Sturm sequences for a biaxial spin 5 in a field

A spin 5 has H = D(Sᶻ)² + bSᶻ + g[(S⁺)² + (S⁻)²]/2, in the sector of odd Sᶻ. Enclose the two lowest levels E₀ and E₁ for
  (a) D = 3, b = −3, g = 1
  (b) D = 1, b = −6, g = 3
  (c) D = 2, b = 4, g = 1
  (d) D = 2, b = −1, g = 1

Bounds are rounded outwards (lower ones down, upper ones up), and square roots are rounded up. Percentages come from the rounded numbers as printed, and are rounded up.

(a) In the states with Sᶻ = 2k − 5, for k = 0 to 5, H is tridiagonal, and the squared element from k to k + 1 is cₖ = g²(k + 1)(2k + 1)(5 − k)(9 − 2k). The diagonal is d = (90, 36, 6, 0, 18, 60), and c = (45, 168, 225, 168, 45). With √c ≤ (6.8, 13, 15, 13, 6.8), Gershgorin gives E₀ ≥ −28. Gaussian elimination writes H − E as a sum of squares, weighted by the pivots q₀ = d₀ − E and qₖ₊₁ = dₖ₊₁ − E − cₖ/qₖ. By Sylvester's law of inertia, as many are negative as there are levels below E. They are exact fractions, shown rounded:
E | pivots (rounded) | levels below E
−16.6 | 106.60, 52.18, 19.38, 4.99, 0.93, 28.43 | 0
−16.5 | 106.50, 52.08, 19.27, 4.83, −0.31, 221.88 | 1
8.1 | 81.90, 27.35, −8.24, 19.20, 1.15, 12.73 | 1
8.2 | 81.80, 27.25, −8.37, 18.70, 0.81, −3.43 | 2
So −16.6 < E₀ < −16.5 and 8.1 < E₁ < 8.2. E₁ − E₀ is 24.7 to within 0.5%.

(b) The diagonal is d = (55, 27, 7, −5, −9, −5), and c = (405, 1512, 2025, 1512, 405). With √c ≤ (20.2, 38.9, 45, 38.9, 20.2), Gershgorin gives E₀ ≥ −88.9.
E | pivots (rounded) | levels below E
−69 | 124.00, 92.73, 59.70, 30.08, 9.73, 22.38 | 0
−68 | 123.00, 91.71, 58.51, 28.39, 5.75, −7.49 | 1
−27 | 82.00, 49.06, 3.18, −614.55, 20.46, 2.21 | 1
−26 | 81.00, 48.00, 1.50, −1329.00, 18.14, −1.33 | 2
So −69 < E₀ < −68 and −27 < E₁ < −26. E₁ − E₀ is 42 to within 2.4%.

(c) The diagonal is d = (30, 6, −2, 6, 30, 70), and c = (45, 168, 225, 168, 45). With √c ≤ (6.8, 13, 15, 13, 6.8), Gershgorin gives E₀ ≥ −30.
E | pivots (rounded) | levels below E
−19.3 | 49.30, 24.39, 10.41, 3.69, 3.75, 77.31 | 0
−19.2 | 49.20, 24.29, 10.28, 3.32, −1.44, 120.48 | 1
2.3 | 27.70, 2.08, −85.25, 6.34, 1.20, 30.17 | 1
2.4 | 27.60, 1.97, −89.70, 6.11, 0.10, −396.48 | 2
So −19.3 < E₀ < −19.2 and 2.3 < E₁ < 2.4. E₁ − E₀ is 21.6 to within 0.5%.

(d) The diagonal is d = (55, 21, 3, 1, 15, 45), and c = (45, 168, 225, 168, 45). With √c ≤ (6.8, 13, 15, 13, 6.8), Gershgorin gives E₀ ≥ −27.
E | pivots (rounded) | levels below E
−17.9 | 72.90, 38.28, 16.51, 5.27, 1.04, 19.67 | 0
−17.8 | 72.80, 38.18, 16.40, 5.08, −0.27, 230.92 | 1
3.9 | 51.10, 16.22, −11.26, 17.09, 1.27, 5.59 | 1
4 | 51.00, 16.12, −11.42, 16.70, 0.94, −6.97 | 2
So −17.9 < E₀ < −17.8 and 3.9 < E₁ < 4. E₁ − E₀ is 21.8 to within 0.5%.